Weighted clusters for the spin-1/2 ring-exchange model on a bond-depleted checkerboard lattice, J = (1, 0.4), K = 0.2

Spins 1/2 sit on an infinite checkerboard lattice with 1/3 of its bonds removed. Its 2D cell has four sites (A1 to A4), and A4(−1,0) is A4 shifted by (−1,0) cells. Each cell's eight bonds form two symmetry classes:
class 1, J₁ = 1: A1–A2, A1–A3, A2–A4, A3–A4 (making squares)
class 2, J₂ = 0.4: A1–A4(−1,0), A1–A4(0,1), A2–A3(−1,0), A2–A3(0,−1) (making chains)
H = Σ J Sᵢ·Sⱼ + K Σ R counts each bond once, with K = 0.2 and ħ = 1. Each cell has a term R on the rings A1–A2–A3(−1,0)–A4(−1,0) and A1–A3–A2(0,1)–A4(0,1). It is the cyclic permutation of the four spins plus its inverse. Bound the ground-state energy per site, e.

Bounds are rounded outwards (lower ones down, upper ones up), and a tiny safety margin can shift even round values. Gaps and percentages come from the printed numbers.

Let c₁, c₂ be the means of ⟨S·S⟩ over each class and r that of ⟨R⟩ over the rings. Then e = c₁ + 0.4 c₂ + 0.1 r. One bond has S·S = −3/4, 1/4 at total spin 0, 1, with levels −0.75, 0.25 in class 1; −0.3, 0.1 in class 2. R lies between −2 and 2. Term by term, e ≥ −0.75 − 0.3 − (1/2) × 0.4 = −1.2500.

Any state bounds e from above. These repeat a unit along the given cell vectors, perhaps with commuting or disjoint gates on top, so that interval arithmetic can evaluate them on the infinite lattice.
optimized unit | repeated by | e ≤
eight unentangled spins | (1,1) (1,−1) | −0.35 + 10⁻⁶
one 16-site cluster | (2,0) (0,2) | −0.4897
one 16-site cluster joined by four 4-site gates | (2,0) (0,2) | −0.4915

For Anderson's cluster bound, spread one cell's total couplings, 4 for c₁, 1.6 for c₂ and 0.4 for r, over the matching terms in a cluster, to make an operator W. Averaged over its symmetry copies, ⟨W⟩ = 4e in the ground state, so e ≥ λ/4 for its lowest eigenvalue λ. The weights can be tuned, and other terms added with weights that cancel over equivalent places, since neither changes that average. These are six of 44 clusters tried with tuned weights, each the best trade-off of bound and simplicity in its size range, except III, picked as a weaker contrast:
I, a class-1 bond with four of its six neighbours: A1, A2, A3(−1,0), A4(−1,0), A3, A4
II, A1 with its four neighbours and three further sites: A1, A2, A3, A4, A4(−1,0), A4(0,1), A2(0,1), A3(−1,0)
III, a square with four of its eight neighbours: A1, A2, A3(−1,0), A4(−1,0), A3(0,−1), A4(0,1), A1(−1,−1), A2(−1,1)
IV, a class-1 bond with its six neighbours and two further sites: A1, A2, A3(−1,0), A4(−1,0), A3, A4, A3(0,−1), A4(0,1), A1(0,−1), A2(0,1)
V, a class-1 square with its eight neighbours: A1, A2, A4, A3, A1(1,0), A1(0,−1), A2(1,0), A2(0,1), A3(−1,0), A3(0,−1), A4(−1,0), A4(0,1)
VI, a square with its eight neighbours and four further sites: A1, A2, A3(−1,0), A4(−1,0), A3, A4, A1(−1,0), A2(−1,0), A3(0,−1), A4(0,1), A1(−1,−1), A2(−1,1), A1(0,−1), A2(0,1), A3(−1,−1), A4(−1,1)

The table has certified lower bounds on e, with the number of free weights in brackets. The gap is from a row's best bound to the best trial state's energy, relative to 0.5165, that state's depth below the infinite-temperature energy 0.025.
cluster | sites | bonds by class | equal weights | tuned weights | added pair terms | added four-site terms | gap | seconds
I | 6 | 5+2 | −0.5892 | −0.5666 (3) | none free | −0.5573 (4) | 13% | <0.1
II | 8 | 6+4 | −0.5745 | −0.5406 (3) | −0.5382 (7) | −0.5314 (25) | 7.7% | 0.2
III | 8 | 2+6 | −0.6963 | −0.6501 (1) | none free | none free | 31% | 0.2
IV | 10 | 7+6 | −0.5845 | −0.5323 (7) | −0.5309 (15) | −0.5277 (144) | 7.0% | 2
V | 12 | 8+8 | −0.5911 | −0.5277 (1) | none free | none free | 7.0% | 0.4
VI | 16 | 12+10 | −0.5766 | −0.5250 (6) | −0.5230 (18) | not run | 6.1% | 22
On VI, tuned weights close 61% of the gap from −0.5766 and added pair terms 2.4%. The 6 sites of I beat the 8 of III by 0.0928.

Number the sites of V from 1 to 12. Each row's terms share its weight evenly.
for | terms | equal weight | mean in a ground state of that W | tuned weight
c₁ | 1–2, 1–4, 2–3, 3–4 | 2 | −0.468 | 3.3
c₁ | 5–7, 6–10, 8–12, 9–11 | 2 | −0.716 | 0.7
c₂ | 1–11, 1–12, 2–9, 2–10, 3–5, 3–6, 4–7, 4–8 | 1.6 | −0.071 | 1.6
r | 1–2–9–11, 1–4–8–12, 5–7–4–3, 6–10–2–3 | 0.4 | 0.296 | 0.4
Equal weights let c₁ be −0.716 on 5–7 but −0.468 on the equivalent 1–2. Tuning gives these two terms the weights 0.18 and 0.83, and both means become −0.437 in a mixture of the tuned W's lowest states. For total Sᶻ = 0, 1, 2, 3, 4, W's lowest levels are −2.1106, −2.0874, −2.0709, −1.9391, −1.7796, and no other sector goes below the least of them. With these rounded weights, interval Cholesky factorization proves W ≥ −2.1106, so e ≥ −0.5277.

The best lower bound is the table's entry for VI with added pair terms, whose certificate isn't printed. So −0.5230 ≤ e ≤ −0.4915, which is 0.1415 to 0.1730 below the unentangled state's −0.35. Diagonalizing 16 sites with periods (2,0) (0,2) gives an uncertified −0.5195.
uncertified mean | optimum of cluster VI | best trial state | difference × coefficient in e
c₁ | −0.4350 | −0.4467 | −0.0117
c₂ | −0.1559 | −0.1288 | 0.0108
r | −0.2562 | 0.0661 | 0.0322
The last column adds up to 0.0313, which differs from cluster VI's gap of 0.0315 owing to rounding.

Retuning cluster V, without added terms, at other values of K gives these bounds, beside its uncertified means:
K | e ≥ | c₁ | c₂ | r
−0.4 | −0.6832 | −0.40 | −0.20 | 1.00
−0.2 | −0.5955 | −0.44 | −0.21 | 0.72
0 | −0.5423 | −0.46 | −0.21 | 0.37
0.4 | −0.6096 | −0.31 | −0.17 | −1.17
0.6 | −0.7327 | −0.28 | −0.18 | −1.28
1 | −0.9980 | −0.25 | −0.18 | −1.36
Used as a trial state at another K, the original ground state has energy e + (0.5 r)(K − 0.2), which can't be below that row's bound. Since e ≤ −0.4915, K = 0.4 gives r ≥ (−0.6096 + 0.4915)/0.1 ≥ −1.181 and K = 0 gives r ≤ (−0.5423 + 0.4915)/(−0.1) ≤ 0.508.